Choosing moments to bound the energy of a C₂₂H₁₆ hydrocarbon with four hexagons in the Hubbard model

The molecule is C₂₂H₁₆, with the SMILES c1ccc(-c2ccc3c(-c4ccccc4)cccc3c2)cc1. Its 22 carbons, numbered in that order, have one π orbital each, and the 25 bonds are 1–2–…–15, 16–17–18–19–20, 21–22, 1–22, 4–21, 5–20, 8–19, 9–16 and 10–15. The Hamiltonian is H = −t Σ hᵢⱼ + U Σ nᵢ↑nᵢ↓, where hᵢⱼ = Σσ (c†ᵢσ cⱼσ + h.c.) hops along a bond. Here t = 1 and U = 1.5, so energies are in units of t.

E₀ is the lowest energy of this finite lattice model with 22 π electrons. Which of 11 families of constraints raise a lower bound on it most cheaply?

Bounds are rounded outwards (lower ones down, upper ones up). Unless stated otherwise, gaps and percentages come from the printed numbers.

The Hückel levels are ±2.447, ±2.205, ±2, ±1.667, ±1.414, ±1.244, ±1 (three times), ±0.757 and ±0.501, so 22 free electrons close a shell below a gap of 1.002, at a total of −30.47. With the interaction, the best determinant found gives E₀ ≤ −22.220, and a matrix-product state of bond dimension 200 gives E₀ ≤ −23.017. Their difference, 0.797, serves as the correlation energy.

A ground state makes the matrix ⟨A†B⟩ positive semidefinite for A, B in any list of operators, and has ⟨A†(Σnᵢ − 22)⟩ = 0, so the least ⟨H⟩ under these conditions is a lower bound. The first list has 1, cᵢσ, nᵢ, nᵢ↑nᵢ↓, cᵢ↑cᵢ↓, the spins Sᵢ and their adjoints. Averaging over spin rotations, particle–hole conjugation and the four permutations of the atoms that preserve H leaves 737 unknown moments, and the bound is −30.471, which up to rounding is no better than dropping the interaction. No state has the optimal moments found. They make atom 5 empty, single and double with probabilities p₀ = 0.000, p₁ = 1.000 and p₂ = 0.000, for which Cauchy–Schwarz limits √(⟨h₄₅⟩² + ⟨h₅₆⟩² + ⟨h₅,₂₀⟩²) to √(8p₁)(√p₀ + √p₂) = 0.00, yet they have √(0.744² + 1.122² + 1.342²) = 1.90.

At atom 4 the equations of motion are
  [c₄↑, H] = −c₃↑ − c₅↑ − c₂₁↑ + 1.5n₄↓c₄↑,
  [n₄↓c₄↑, H] = 1.5n₄↓c₄↑ − (n₄↓c₃↑ − S⁻₄c₃↓ + c†₃↓c₄↑c₄↓) − (n₄↓c₅↑ − S⁻₄c₅↓ + c†₅↓c₄↑c₄↓) − (n₄↓c₂₁↑ − S⁻₄c₂₁↓ + c†₂₁↓c₄↑c₄↓).
They suggest some of these 11 candidates, each taken together with adjoints, spin-rotated images and i ↔ j:
- Hubbard operators: nᵢ↓cᵢ↑ on the 22 atoms
- spin-flip hops: c†ᵢ↑cⱼ↓ on the 25 bonds
- triplet pairs: cᵢ↑cⱼ↑ on the 25 bonds
- spin-dressed electrons: Sᶻᵢcⱼ↑ + S⁻ᵢcⱼ↓ on the 25 bonds
- pair-dressed holes: c†ⱼ↓cᵢ↑cᵢ↓ on the 25 bonds
- electron triples: cᵢ↑cᵢ↓cⱼ↑ on the 25 bonds
- exchange operators: Sᵢ·Sⱼ on the 25 bonds
- distant spin dressings: Sᶻᵢcₖ↑ + S⁻ᵢcₖ↓ on the 34 pairs i, k two bonds apart
- distant pairs: cᵢσ cₖσ′ on the 34 pairs i, k two bonds apart
- two-site density matrices: ρ ⪰ 0 on the 25 bonds
- three-site density matrices: ρ ⪰ 0 on the 34 connected triples

Each round tries every candidate left. The table gives the share of the remaining gap that it closes, and in brackets the moments that it adds. Of those that close at least 2% and a third of the round's largest share, the best per added moment is kept. A row ends when its family is kept, and too large means over 3500 moments. Nothing tried in round 4 reaches 2%, so we stop there. Figures for sets whose bounds aren't printed use unrounded values.

candidate | round 1 | round 2 | round 3 | round 4
Hubbard operators | 93% (231)
spin-flip hops | <0.1% (366) | 0% (366) | 0.1% (366) | 0% (310)
triplet pairs | 0% (183) | 0% (183) | 0% (183) | 0% (155)
spin-dressed electrons | 0% (671) | 53% (968)
pair-dressed holes | 43% (628) | 9% (944) | too large | too large
electron triples | 0% (407) | 0% (388) | 0% (388) | 0.1% (308)
exchange operators | 0% (499) | 0% (499) | 0% (499) | 0% (419)
distant spin dressings | 0% (1076) | 24% (1508) | too large | too large
distant pairs | 0% (1208) | 0% (1156) | 0% (1156) | too large
two-site density matrices | 27% (19) | 0% (0) | 0% (0) | 0% (0)
three-site density matrices | 64% (975) | 11% (904) | 4% (772)

round | added | moments | largest block | seconds for the kept set | E₀ ≥ | gap/correlation energy
1 | Hubbard operators | 968 | 36 | 0.8 | −23.536 | 65%
2 | spin-dressed electrons | 1936 | 74 | 3.9 | −23.259 | 30%
3 | three-site density matrices | 2708 | 74 | 17 | −23.249 | 29%

The spin-dressed electrons work together with the Hubbard operators: they raise the bound by under 0.001 in round 1, but by 0.277 in round 2. Once the Hubbard operators are in, the gain from three-site density matrices falls from 4.794 to 0.055. Leaving one family out of the final set multiplies its gap by 4.0 (Hubbard operators), 2.0 (spin-dressed electrons) and 1.04 (three-site density matrices).

Here are some uncertified moments of the optima found, beside the symmetry-averaged trial state's. Spin correlations are left out where the energy needn't fix them yet.

moment | round 1 | round 2 | round 3 | trial state
⟨n₁↑n₁↓⟩ | 0.172 | 0.187 | 0.187 | 0.199
⟨n₂↑n₂↓⟩ | 0.176 | 0.190 | 0.190 | 0.199
⟨n₃↑n₃↓⟩ | 0.170 | 0.185 | 0.186 | 0.199
⟨n₄↑n₄↓⟩ | 0.183 | 0.198 | 0.200 | 0.208
⟨n₅↑n₅↓⟩ | 0.181 | 0.197 | 0.198 | 0.208
⟨n₆↑n₆↓⟩ | 0.169 | 0.184 | 0.185 | 0.198
⟨n₇↑n₇↓⟩ | 0.168 | 0.184 | 0.185 | 0.197
⟨h₁₂⟩ | 1.264 | 1.273 | 1.274 | 1.282
⟨h₂₃⟩ | 1.303 | 1.310 | 1.311 | 1.313
⟨h₃₄⟩ | 1.172 | 1.189 | 1.190 | 1.206
⟨h₄₅⟩ | 0.773 | 0.757 | 0.756 | 0.725
⟨h₅₆⟩ | 1.095 | 1.094 | 1.095 | 1.091
⟨h₅,₂₀⟩ | 1.240 | 1.272 | 1.274 | 1.311
⟨h₆₇⟩ | 1.372 | 1.395 | 1.396 | 1.419
⟨S₁·S₂⟩ | – | −0.230 | −0.223 | −0.215
⟨S₂·S₃⟩ | – | −0.242 | −0.235 | −0.226
⟨S₃·S₄⟩ | – | −0.201 | −0.192 | −0.187
⟨S₄·S₅⟩ | – | −0.095 | −0.081 | −0.062
⟨S₅·S₆⟩ | – | −0.175 | −0.166 | −0.152
⟨S₅·S₂₀⟩ | – | −0.236 | −0.225 | −0.224

With the multipliers checked in interval arithmetic, the families kept give −23.249 ≤ E₀ ≤ −23.017. For other values of U, here is the bracket with the first list and Hubbard operators. Adding the spin-flip hops, triplet pairs, electron triples, exchange operators or two-site density matrices closes under 0.5% of it in each case.

U | 1 | 2 | 4 | 8 | 16
E₀ ≤ | −25.322 | −20.894 | −14.292 | −8.009 | −4.150
E₀ ≥ | −25.569 | −21.741 | −16.377 | −10.566 | −5.931